Casimir bounds for spins 3/2 on a gyroelongated hexagonal pyramid

All 13 sites have spin s = 3/2. H = Σ J Sᵢ·Sⱼ over 30 bonds:
J = 1 on the path 1–2–…–12, 1–6, 1–7, 1–8, 1–13, 2–8, 2–9, 2–13, 3–9, 3–10, 3–13, 4–10, 4–11, 4–13, 5–11, 5–12, 5–13, 6–12, 6–13, 7–12
Bound E₀, the lowest of its 6.7×10⁷ energies, by splitting H into solvable pieces.

Bounds are rounded outwards (lower ones down, upper ones up). Gaps, the slack and its shares come from the printed numbers.

If H is a sum of pieces, E₀ is at least the sum of their lowest eigenvalues. S(A) sums the spins on the sites A, so S(A)² = Σ s(s+1) + 2Σ Sᵢ·Sⱼ. Two such spins of sizes a and b, coupled to c (written a ⊗ b → c), have S(A)·S(B) = [c(c+1) − a(a+1) − b(b+1)]/2. Images are under the 12 symmetries generated by (2 6)(3 5)(7 8)(9 12)(10 11) and (1 2 3 4 5 6)(7 8 9 10 11 12).

Minimizing each bond, E₀ ≥ −30×(3/2)×(3/2 + 1) = −112.5. That would need S₁₃·S(1…6) = −6×3.75 = −22.5, below its minimum −15.

A star is a site with some of its neighbours. A linear program shares the couplings among stars:
  0.5 S₁₃·S(1…6) ≥ −0.5×(3/2)×(9 + 1) = −7.5
  0.5 S₁·S(2,6,7,8,13) ≥ −0.5×(3/2)×(15/2 + 1) = −6.375 [6 images]
  0.5 S₇·S(1,6,8,12) ≥ −0.5×(3/2)×(6 + 1) = −5.25 [6 images]
Pairs in several pieces get their full J: 2×0.5 = 1 on 1–2, 1–7, 1–13, 7–8 (and pairs equivalent by symmetry). So E₀ ≥ −7.5 − 6×6.375 − 6×5.25 = −77.25. No weights do better: ⟨Sᵢ·Sⱼ⟩ = −2.875 on 1–2; −2.25 on 1–7; −2.5 on 1–13; −3 on 7–8 (and images) obeys all such inequalities at this energy. But it makes S(1,2,13)² = 11.25 + 2×(−2.875 − 2×2.5) = −4.5, below its minimum 0.75.

Adding triangles:
  0.25 S₁·S(2,6) ≥ −0.25×(3/2)×(3 + 1) = −1.5; likewise S₂·S(1,3), S₃·S(2,4), S₄·S(3,5), S₅·S(4,6) and S₆·S(1,5)
  0.25 S(1,2,13)² ≥ 0.25×(1/2)×(3/2) = 0.1875; likewise S(1,6,13)², S(2,3,13)², S(3,4,13)², S(4,5,13)² and S(5,6,13)²
  0.5 S(1,7,8)² ≥ 0.5×(1/2)×(3/2) = 0.375; likewise S(2,8,9)², S(3,9,10)², S(4,10,11)², S(5,11,12)² and S(6,7,12)²
Pairs in several pieces get their full J: 0.5 + 2×0.25 = 1 on 1–2; 2×0.5 = 1 on 1–13 (and pairs equivalent by symmetry). Subtract the squares' s(s+1) terms, 13.5×3.75 = 50.625. So E₀ ≥ −6×1.5 + 6×0.1875 + 6×0.375 − 50.625 = −56.25. Bicliques such as S(1,2)·S(8,13) gain nothing.

S(A)², S(B)² and S(A)·S(B) commute, so mixed pieces are solvable too, bonded or not:
  (71/250) S₁·S(2,6,7,8,13) + (13/250) S(2,6,7,8,13)² is least at 3/2 ⊗ 7/2 → 2: (71/250)×(−27/4) + (13/250)×(63/4) = −549/500 [6 images]
  −(2/125) S₁·S(3,4,5,7,12) + (3/1000) S(3,4,5,7,12)² is least at 3/2 ⊗ 7/2 → 5: −(2/125)×(21/4) + (3/1000)×(63/4) = −147/4000 [12 images]
  −(3/50) S(1,2,8)·S(3,4,10) + (1/40) S(1,2,8)² + (1/40) S(3,4,10)² is least at 9/2 ⊗ 9/2 → 9: −(3/50)×(81/4) + (1/40)×(99/4) + (1/40)×(99/4) = 9/400 [6 images]
  −(1/20) S₇·S(1,2,5,11,13) + (23/1000) S(1,2,5,11,13)² is least at 3/2 ⊗ 3/2 → 3: −(1/20)×(9/4) + (23/1000)×(15/4) = −21/800 [12 images]
  (52/125) S₇·S(1,6,8,12) + (2/25) S(1,6,8,12)² is least at 3/2 ⊗ 3 → 3/2: (52/125)×(−6) + (2/25)×12 = −192/125 [6 images]
  −(1/20) S(7,8)·S(2,3,13) + (13/1000) S(7,8)² + (29/1000) S(2,3,13)² is least at 0 ⊗ 1/2 → 1/2: −(1/20)×0 + (13/1000)×0 + (29/1000)×(3/4) = 87/4000 [12 images]
  −(3/125) S₁·S₃ ≥ −(3/125)×(3/2)×(3/2) = −27/500; likewise S₁·S₅, S₂·S₄, S₂·S₆, S₃·S₅ and S₄·S₆
Pairs in several pieces get their full J: 2×71/250 + 4/25 + 2×29/500 + 2×1/20 + 2×23/500 + 4×3/500 − 3/50 = 1 on 1–2; 13/125 + 2×23/500 + 2×3/500 − 4×2/125 − 3/125 − 2×3/50 = 0 on 1–3; 4×23/500 − 4×2/125 − 2×3/50 = 0 on 1–4; 52/125 + 71/250 + 4/25 + 13/125 + 2×1/20 + 23/500 + 3/500 − 2/125 − 2×1/20 = 1 on 1–7; 4/25 + 13/125 + 2×3/500 − 2/125 − 4×1/20 − 3/50 = 0 on 1–9; 2×23/500 + 3×3/500 − 1/20 − 3/50 = 0 on 1–10; 71/250 + 2×13/125 + 4×29/500 + 6×23/500 = 1 on 1–13; 2×52/125 + 13/125 + 2×13/500 + 2×3/500 = 1 on 7–8; 4/25 − 2×1/20 − 3/50 = 0 on 7–9; 2×13/125 + 2×23/500 − 6×1/20 = 0 on 7–13 (and pairs equivalent by symmetry). Subtract the squares' s(s+1) terms, (912/125)×(15/4) = 684/25. So E₀ ≥ −6×549/500 − 12×147/4000 + 6×9/400 − 12×21/800 − 6×192/125 + 12×87/4000 − 6×27/500 − 684/25 = −5481/125.

Any state's mean energy bounds E₀ from above. A collinear state with 2, 4, 6, 7, 9, 11 down frustrates 1–8, 1–13, 2–9, 3–10, 3–13, 4–11, 5–12, 5–13, 6–7 and gives −21×2.25 + 9×2.25 = −27. In a coupled state Sᵢ acts as gᵢS(A) (projection theorem), with g = 1 at first. Joining A to B adds the energy K times the product S(A)·S(B), where K = Σ J gᵢgⱼ over the bonds between them:
  Align S(1,3,5) to 9/2: g = 1/3.
  Align S(2,4,6) to 9/2: g = 1/3.
  Align S(8,12) to 3: g = 1/2.
  Align S(9,11) to 3: g = 1/2.
  S(9,11) with S₁₀, 3 ⊗ 3/2 → 3/2: product (3.75 − 12 − 3.75)/2 = −6, K = 2×1×(1/2) = 1, energy −6; g scales by (12 − 6)/3.75 = 8/5 and −3/5.
  S₇ with S(9,10,11), 3/2 ⊗ 3/2 → 3: product (12 − 3.75 − 3.75)/2 = 2.25, K = 0, energy 0; g scales by 1/2 and 1/2.
  S(7,9,10,11) with S(8,12), 3 ⊗ 3 → 0: product (0 − 12 − 12)/2 = −12, K = 2×1×(1/2)×(1/2) + 2×1×(2/5)×(1/2) = 0.9, energy −10.8.
  S(1,3,5) with S(2,4,6), 9/2 ⊗ 9/2 → 2: product (6 − 24.75 − 24.75)/2 = −21.75, K = 6×1×(1/3)×(1/3) = 2/3, energy −14.5; g scales by 1/2 and 1/2.
  S(1…6) with S₁₃, 2 ⊗ 3/2 → 1/2: product (0.75 − 6 − 3.75)/2 = −4.5, K = 6×1×(1/6) = 1, energy −4.5.
So E₀ ≤ −6 − 10.8 − 14.5 − 4.5 = −35.8, with S = 1/2 carried by S(1…6,13).

method | certified E₀ | relative gap to −38.469
30 bonds | ≥ −112.500 | 192%
+ 279 stars | ≥ −77.250 | 101%
+ 18 triangles | ≥ −56.250 | 46%
+ 24 bicliques | ≥ −56.250 | 46%
60 pieces as above | ≥ −43.848 | 14%
best mixed pieces found on pairs, ≤ 6 connected sites, stars or bicliques (0.2 s) | ≥ −43.360 | 13%
SDP, ⟨O†O⟩ ≥ 0 for O linear in the spins (11 moments, <0.1 s) | ≥ −48.751 | 27%
SDP, O quadratic (308 moments, 0.3 s) | ≥ −40.579 | 5.5%
collinear | ≤ −27.000 | 30%
coupled | ≤ −35.800 | 6.9%
matrix-product state (80 multiplets kept, S = 1/2, 3 s) | ≤ −38.469 | 0

Uncertified ⟨Sᵢ·Sⱼ⟩, averaged over images, in the matrix-product state (coupled state in brackets): −2.17 (−2.42) on 1–2, −0.41 (0.00) on 1–7, −0.86 (−0.75) on 1–13, −2.57 (−2.80) on 7–8. The last split's slack, −38.469 + 43.848 = 5.379, divides among its pieces by how far their means in that state (from unrounded correlations) exceed their minima:
piece | mean | minimum | share with images
−0.05 S₇·S(1,2,5,11,13) + 0.023 S(1,2,5,11,13)² | 0.103 | −21/800 | 29%
−0.05 S(7,8)·S(2,3,13) + 0.013 S(7,8)² + 0.029 S(2,3,13)² | 0.109 | 87/4000 | 19%
0.416 S₇·S(1,6,8,12) + 0.08 S(1,6,8,12)² | −1.39 | −1.536 | 16%
−0.06 S(1,2,8)·S(3,4,10) + 0.025 S(1,2,8)² + 0.025 S(3,4,10)² | 0.154 | 0.0225 | 15%
0.284 S₁·S(2,6,7,8,13) + 0.052 S(2,6,7,8,13)² | −0.977 | −1.098 | 13%
−0.016 S₁·S(3,4,5,7,12) + 0.003 S(3,4,5,7,12)² | −0.012 | −147/4000 | 6%
−0.024 S₁·S₃ | −0.040 | −0.054 | 2%